Is the CCSD density matrix that of any state? Chloramine (H₂NCl) with N–H at 2 Å, (6e, 6o)

The model geometry is Cs, with these bond lengths in Å: N–Cl 1.75; each N–H 1.02. Angles: H1–N–H2 105°, H1–N–Cl 104°. From there N–H1 and N–H2 are set to 2 Å, the pieces moving rigidly. H is the Coulomb Hamiltonian of 6 electrons in the 6 natural orbitals of a ¹A′ CASSCF/cc-pVDZ solution, with 10 inner orbitals (8 a′, 2 a″) kept full. This finite model is defined by its integrals in double precision, and its lower bounds say nothing about the continuum.

Orbitals (Cs labels; main atomic weights):
1 (a′): σ(N–Cl); Cl 3p 52%, N 2p 47%
2 (a″): σ(N–H); N 2p 52%, H 1s 47%
3 (a′): σ(N–H); N 2p 52%, H 1s 46%
4 (a′): σ*(N–H); H 1s 52%, N 2p 44%
5 (a″): σ*(N–H); H 1s 53%, N 2p 46%
6 (a′): σ*(N–Cl); N 2p 45%, Cl 3p 43%

The determinant Φ with occupations |222000⟩ lies at −514.6811 hartree. E is H's lowest singlet eigenvalue, in millihartree (mEh) from there, and −E will be called the correlation energy. Which positivity conditions do the CCSD moments break, and does that take the CCSD energy below E?

Energy bounds are rounded outwards (lower ones down, upper ones up), and the Hartree–Fock, MP2, CCSD and CCSD(T) energies towards E. The bounds' gaps, and the percentages that follow, come from the printed numbers.

⟨H⟩ is linear in the one- and two-electron density matrices (the moments), so its minimum under conditions that every state obeys is a lower bound, here certified in interval arithmetic. The minimizing moments are called the optimum. With annihilators a, occupations n = a†a and their total N, ⟨B†B⟩ ≥ 0 for any linear combination B of monomials aa (D), a†a† (Q) or a†a (G). For aaa (T1) or a†aa (T2), the three-electron terms cancel in ⟨B†B + BB†⟩ ≥ 0. The moments are spin-invariant, and obey the sum rules ⟨X(N − 6)⟩ = ⟨XS_z⟩ = 0 for X = 1 or a†a.

Full CI (95 ¹A′ functions) gives a state Ψ with the leading weights |222000⟩ 0.620, |211110⟩ 0.139, |220200⟩ 0.089, |202020⟩ 0.065, |200220⟩ 0.033, |022002⟩ 0.014. Ψ proves E ≤ −240.917 and is numerically exact, so a lower bound's gap to that is its own slack. MP2, CCSD (iterated from the CISD amplitudes) and CCSD(T) are floating-point values for the same H, on the restricted Hartree–Fock solution that Φ relaxes to. Its HOMO–LUMO gap is 0.39 hartree. In mEh from Φ, it lies at −1.110, MP2 at −167.482, CCSD at −242.874 and CCSD(T) at −243.860.

The CCSD moments are symmetrized matrix elements between its left (Λ) and right states. They obey the sum rules and give its energy, but since the two states differ, squares need not be positive. Like the optima, they are uncertified. In this selection, n with no arrow counts both spins, and S is an orbital's spin.
rounded mean of | Ψ | CCSD | DQG+T1+T2 | DQG
n₁ | 1.942 | 1.940 | 1.940 | 1.933
n₂ | 1.626 | 1.583 | 1.625 | 1.627
n₃ | 1.579 | 1.509 | 1.581 | 1.572
n₄ | 0.424 | 0.486 | 0.421 | 0.429
n₅ | 0.371 | 0.422 | 0.372 | 0.373
n₆ | 0.058 | 0.060 | 0.059 | 0.067
a†₄↑a†₄↓a₃↓a₃↑ | −0.291 | −0.333 | −0.290 | −0.309
a†₅↑a†₅↓a₂↓a₂↑ | −0.263 | −0.302 | −0.265 | −0.283
a†₆↑a†₆↓a₁↓a₁↑ | −0.149 | −0.149 | −0.149 | −0.164
S₂·S₃ | −0.103 | −0.127 | −0.105 | −0.103
S₃·S₅ | −0.024 | −0.068 | −0.024 | −0.023

An eigenvalue is the least value of a condition's mean square over B with coefficients of norm 1. For the CCSD moments:
condition | eigenvalue | its operator B
D | −0.038 | 0.67 a₄↓a₄↑ − 0.63 a₅↓a₅↑ + 0.30 a₃↓a₃↑ − 0.24 a₂↓a₂↑ + …
Q | −0.038 | 0.67 a†₂↑a†₂↓ − 0.63 a†₃↑a†₃↓ − 0.28 a†₄↑a†₄↓ + 0.26 a†₅↑a†₅↓ + …
G | −0.051 | 0.47 a†₂↑a₄↑ + 0.47 a†₂↓a₄↓ − 0.45 a†₃↑a₅↑ − 0.45 a†₃↓a₅↓ + 0.20 a†₅↑a₃↑ + …
T1 | −0.023 | 0.62 a₄↓a₄↑a₁↑ − 0.54 a₅↓a₅↑a₁↑ + 0.29 a₃↓a₃↑a₁↑ − 0.24 a₆↑a₂↓a₂↑ + 0.24 a₆↑a₃↓a₃↑ + …
T2 | −0.049 | 0.43 a†₃↓a₄↓a₄↑ − 0.42 n₄↓a₃↑ − 0.41 n₄↑a₃↑ − 0.28 a†₅↓a₄↓a₂↑ − 0.28 n₅↑a₃↑ + …

CCSD violates D, for example on orbitals 3 [σ(N–H)] and 4 [σ*(N–H)]. Take B₁ = a₃↓a₃↑ and B₂ = a₄↓a₄↑.
rounded mean of | Ψ | CCSD
B₁†B₁ = n₃↑n₃↓ | 0.715 | 0.654
B₂†B₂ = n₄↑n₄↓ | 0.138 | 0.142
B₁†B₂ = a†₃↑a†₃↓a₄↓a₄↑ | −0.291 | −0.333
In the last column the cross term's size exceeds the Cauchy–Schwarz limit √(0.654×0.142) = 0.305. For B = B₁ + 2B₂, ⟨B†B⟩ = 0.654 + 4×0.142 − 4×0.333 = −0.110, against 0.103 in Ψ.

CCSD violates Q, for example on orbitals 2 [σ(N–H)] and 5 [σ*(N–H)]. Take B₁ = a†₅↑a†₅↓ and B₂ = a†₂↑a†₂↓.
rounded mean of | Ψ | CCSD
B₁†B₁ = (1−n₅↑)(1−n₅↓) = 1 − n₅↑ − n₅↓ + n₅↑n₅↓ | 0.740 | 0.689
B₂†B₂ = (1−n₂↑)(1−n₂↓) = 1 − n₂↑ − n₂↓ + n₂↑n₂↓ | 0.112 | 0.108
B₁†B₂ = a₅↓a₅↑a†₂↑a†₂↓ = a†₂↑a†₂↓a₅↓a₅↑ | −0.263 | −0.302
In the last column the cross term's size exceeds the Cauchy–Schwarz limit √(0.689×0.108) = 0.273. For B = B₁ + 2B₂, ⟨B†B⟩ = 0.689 + 4×0.108 − 4×0.302 = −0.087, against 0.136 in Ψ.

CCSD violates G, for example on orbitals 2, 3 [σ(N–H)] and 4, 5 [σ*(N–H)]. Take B₁ = a†₅↓a₃↓ and B₂ = a†₂↑a₄↑.
rounded mean of | Ψ | CCSD
B₁†B₁ = n₃↓(1−n₅↓) = n₃↓ − n₃↓n₅↓ | 0.693 | 0.618
B₂†B₂ = (1−n₂↑)n₄↑ = n₄↑ − n₂↑n₄↑ | 0.090 | 0.072
B₁†B₂ = a†₃↓a₅↓a†₂↑a₄↑ = a†₂↑a†₃↓a₅↓a₄↑ | −0.202 | −0.228
In the last column the cross term's size exceeds the Cauchy–Schwarz limit √(0.618×0.072) = 0.211. For B = B₁ + 3B₂, ⟨B†B⟩ = 0.618 + 9×0.072 − 6×0.228 = −0.102, against 0.291 in Ψ.

CCSD violates T1, for example on orbitals 2, 3 [σ(N–H)] and 4, 5 [σ*(N–H)]. Take B₁ = a₅↑a₄↑a₃↓ and B₂ = a₅↓a₅↑a₂↑ (braces are anticommutators).
rounded mean of | Ψ | CCSD
{B₁†, B₁} = n₃↓n₄↑n₅↑ + (1−n₃↓)(1−n₄↑)(1−n₅↑) = 1 − n₃↓ − n₄↑ − n₅↑ + n₃↓n₄↑ + n₃↓n₅↑ + n₄↑n₅↑ | 0.005 | 0.014
{B₂†, B₂} = n₂↑n₅↑n₅↓ + (1−n₂↑)(1−n₅↑)(1−n₅↓) | 0.020 | 0.004
{B₁†, B₂} = −[n₅↑ + (1−n₅↑)]a†₃↓a†₄↑a₅↓a₂↑ = −a†₃↓a†₄↑a₅↓a₂↑ | 0.008 | 0.017
In the last column the cross term's size exceeds the Cauchy–Schwarz limit √(0.014×0.004) = 0.007. For B = B₁ − B₂, ⟨B†B + BB†⟩ = 0.014 + 0.004 − 2×0.017 = −0.016, against 0.009 in Ψ.

CCSD violates T2, for example on orbitals 2, 3 [σ(N–H)] and 4, 5 [σ*(N–H)]. Take B₁ = a†₂↓a₃↑a₂↑ and B₂ = a†₄↓a₅↑a₂↑.
rounded mean of | Ψ | CCSD
{B₁†, B₁} = n₂↑(1−n₂↓)n₃↑ + (1−n₂↑)n₂↓(1−n₃↑) = n₂↓ − n₂↑n₂↓ + n₂↑n₃↑ − n₂↓n₃↑ | 0.006 | 0.016
{B₂†, B₂} = n₂↑(1−n₄↓)n₅↑ + (1−n₂↑)n₄↓(1−n₅↑) | 0.021 | 0.006
{B₁†, B₂} = [n₂↑ + (1−n₂↑)]a†₃↑a†₄↓a₅↑a₂↓ = a†₃↑a†₄↓a₅↑a₂↓ | −0.008 | −0.017
In the last column the cross term's size exceeds the Cauchy–Schwarz limit √(0.016×0.006) = 0.010. For B = B₁ + B₂, ⟨B†B + BB†⟩ = 0.016 + 0.006 − 2×0.017 = −0.012, against 0.011 in Ψ.

The lower bounds L are:
conditions | L | gap over −E | seconds
DQ | −814.415 | 238% | 0.02
DQG | −251.904 | 4.6% | 0.04
DQG+T1 | −244.440 | 1.5% | 0.07
DQG+T1+T2 | −241.809 | 0.37% | 0.3
Each comes with an identity ⟨H⟩ − L = a sum of squares, which holds for any moments that obey the sum rules. Split by condition, the certificates found give, in mEh:
certificate | moments | D | Q | G | T1 | T2 | rounding | ⟨H⟩ − L
DQ | Ψ | 299.165 | 274.332 | – | – | – | 0.001 | 573.498
DQ | CCSD | 297.885 | 273.654 | – | – | – | 0.002 | 571.541
DQG | Ψ | 0.835 | 1.668 | 8.483 | – | – | 0.001 | 10.987
DQG | CCSD | −0.501 | 0.017 | 9.513 | – | – | 0.001 | 9.030
DQG+T1 | Ψ | 0.502 | 0.333 | 1.542 | 1.145 | – | 0.001 | 3.523
DQG+T1 | CCSD | −1.837 | −1.557 | 4.066 | 0.893 | – | 0.001 | 1.566
DQG+T1+T2 | Ψ | 0.062 | 0.030 | 0.436 | 0.004 | 0.359 | 0.001 | 0.892
DQG+T1+T2 | CCSD | −1.401 | −0.715 | 1.934 | 0.009 | −0.893 | 0.001 | −1.065

Only DQG+T1+T2 shows that CCSD is below E, and puts it at least 1.065 mEh below (about 0.44% of −E). The most negative term of the DQG+T1+T2 certificate is from D. Only DQG+T1+T2 shows that CCSD(T) is below E, and puts it at least 2.051 mEh below (about 0.85% of −E). MP2 is at least 73.435 mEh above E (about 30% of −E).